Weighted Anderson clusters for a spin-½ Heisenberg strip with four sites and three squares per cell

Each cell n ∈ ℤ has spins aₙ, bₙ, cₙ and dₙ of length ½ (ħ = 1), and

H = Σₙ [aₙ·bₙ + aₙ·dₙ + bₙ·aₙ₊₁ + dₙ·aₙ₊₁ + bₙ·cₙ + cₙ·dₙ].

Bound the ground-state energy per cell, e, by sharing each coupling among its copies in a finite cluster, equally and then optimally.

Gaps and percentage ranges come from the printed, rounded bounds, and the ranges are rounded outwards (lower ends down, upper ends up).

If the translates of K add up to H, then e is at least K's lowest level. All bounds are verified and rounded outwards. On the consecutive sites a₁, b₁, c₁, d₁, a₂ (written a₁…a₂), equal shares give

K = a₁·b₁ + a₁·d₁ + b₁·a₂ + d₁·a₂ + b₁·c₁ + c₁·d₁.

The sectors of K begin at −2.5 for total spin ½ (5 multiplets), −1 for 3/2 (4) and 1.5 for 5/2 (1). So e ≥ −2.5.

On d₁…b₃, equal shares give

K = (1/2) (a₂·b₂ + a₃·b₃ + d₁·a₂ + d₂·a₃) + a₂·d₂ + b₂·a₃ + b₂·c₂ + c₂·d₂.

The sectors of K begin at −2.509 for total spin ½ (14 multiplets), −2.049 for 3/2 (14), −0.671 for 5/2 (6) and 1.5 for 7/2 (1). So e ≥ −2.509.

The lowest multiplet has ⟨a₂·b₂⟩ = −0.28 and ⟨a₃·b₃⟩ = −0.44; ⟨d₁·a₂⟩ = −0.44 and ⟨d₂·a₃⟩ = −0.28. To first order, moving part of a positive coupling to a copy with a higher mean raises the level. Optimizing and rounding gives

K = 0.75 a₂·b₂ + 0.25 a₃·b₃ + a₂·d₂ + b₂·a₃ + 0.25 d₁·a₂ + 0.75 d₂·a₃ + b₂·c₂ + c₂·d₂.

The sectors of K begin at −2.4672 for total spin ½, −2.245 for 3/2, −0.830 for 5/2 and 1.5 for 7/2. So e ≥ −2.468.

Matrix-product states of bond dimension χ give e ≤ −2.000 (χ = 2), −2.250 (χ = 4), −2.273 (χ = 8), −2.276 (χ = 16) and −2.277 (χ = 32 to 48). For 13 of the 31 clusters tried, picked by their results, the table has the lower bound with equal shares, that level's total spin, and the bound with optimized shares. A gap is the distance to −2.277 as a fraction of |e| ≈ 2.277.

cluster | spins | states | equal shares | total spin | gap | optimized | gap | time
a₁…a₂ | 5 | 32 | −2.5 | ½ | 9.8% | −2.5 | 9.8% | 0.02 s
a₁…b₂ | 6 | 64 | −2.543 | 0 | 12% | −2.5 | 9.8% | 0.03 s
b₁…d₂ | 7 | 128 | −2.406 | ½ | 5.7% | −2.406 | 5.7% | 0.03 s
a₁…d₂ | 8 | 256 | −2.457 | 0 | 7.9% | −2.406 | 5.7% | 0.06 s
a₁…a₃ | 9 | 512 | −2.415 | ½ | 6.1% | −2.346 | 3.0% | 0.08 s
b₁…b₃ | 9 | 512 | −2.443 | ½ | 7.3% | −2.378 | 4.4% | 0.1 s
c₁…c₃ | 9 | 512 | −2.615 | ½ | 15% | −2.460 | 8.0% | 0.07 s
d₁…d₃ | 9 | 512 | −2.443 | ½ | 7.3% | −2.378 | 4.4% | 0.1 s
a₁…b₃ | 10 | 1024 | −2.431 | 0 | 6.8% | −2.346 | 3.0% | 0.2 s
b₁…d₃ | 11 | 2048 | −2.364 | ½ | 3.8% | −2.332 | 2.4% | 0.2 s
a₁…d₃ | 12 | 4096 | −2.385 | 0 | 4.7% | −2.332 | 2.4% | 0.3 s
a₁…a₄ | 13 | 8192 | −2.377 | ½ | 4.4% | −2.313 | 1.6% | 0.9 s
a₁…b₄ | 14 | 16384 | −2.385 | 0 | 4.7% | −2.313 | 1.6% | 3 s

So −2.313 ≤ e ≤ −2.277. The lower bound comes from the row a₁…a₄, whose shares are listed below. Optimized, a₁…a₃ already beats the −2.364 of eleven spins with equal shares. The cluster c₁…c₃, which cuts a₁·d₁, b₁·a₂, b₁·c₁ on the left and a₃·d₃, b₃·a₄, c₃·d₃ on the right, leaves an optimized gap of 0.183, which is 2.7 times the 0.069 of a₁…a₃, which cuts b₀·a₁, d₀·a₁ on the left and a₃·b₃, a₃·d₃ on the right.

On a₁…a₄, the rounded shares below, listed from left to right, prove e ≥ −2.313. At the optimum, some state of the lowest level gives all copies of a term one mean. The means are uncertified.

term | copies' means at equal shares | new shares | common mean at the optimum | trial state
aₙ·bₙ | −0.45, −0.35, −0.30 | 0.1, 0.52, 0.38 | −0.344 | −0.335
aₙ·dₙ | −0.45, −0.35, −0.30 | 0.1, 0.52, 0.38 | −0.344 | −0.335
bₙ·aₙ₊₁ | −0.30, −0.35, −0.45 | 0.38, 0.52, 0.1 | −0.344 | −0.335
dₙ·aₙ₊₁ | −0.30, −0.35, −0.45 | 0.38, 0.52, 0.1 | −0.344 | −0.335
bₙ·cₙ | −0.45, −0.46, −0.45 | 0.22, 0.56, 0.22 | −0.469 | −0.468
cₙ·dₙ | −0.45, −0.46, −0.45 | 0.22, 0.56, 0.22 | −0.469 | −0.468

The classical energy is −1.5, so fluctuations deepen it by 51.8 to 54.2%. Linear spin-wave theory gives −2.1967, above [−2.313, −2.277].

With coupling J on cₙ·dₙ, the cluster d₁…b₃ has these rounded best shares. The upper bounds use χ ≤ 16.

J | equal-share bound | shares of aₙ·bₙ | dₙ·aₙ₊₁ | e ≥ | e ≤
0.25 | −2.242 | 0.75, 0.25 | 0.5, 0.5 | −2.190 | −1.986
0.5 | −2.312 | 0.75, 0.25 | 0.25, 0.75 | −2.272 | −2.068
1.5 | −2.765 | 0.75, 0.25 | 0.25, 0.75 | −2.714 | −2.531
2 | −3.059 | 0.8, 0.2 | 0.1, 0.9 | −2.990 | −2.819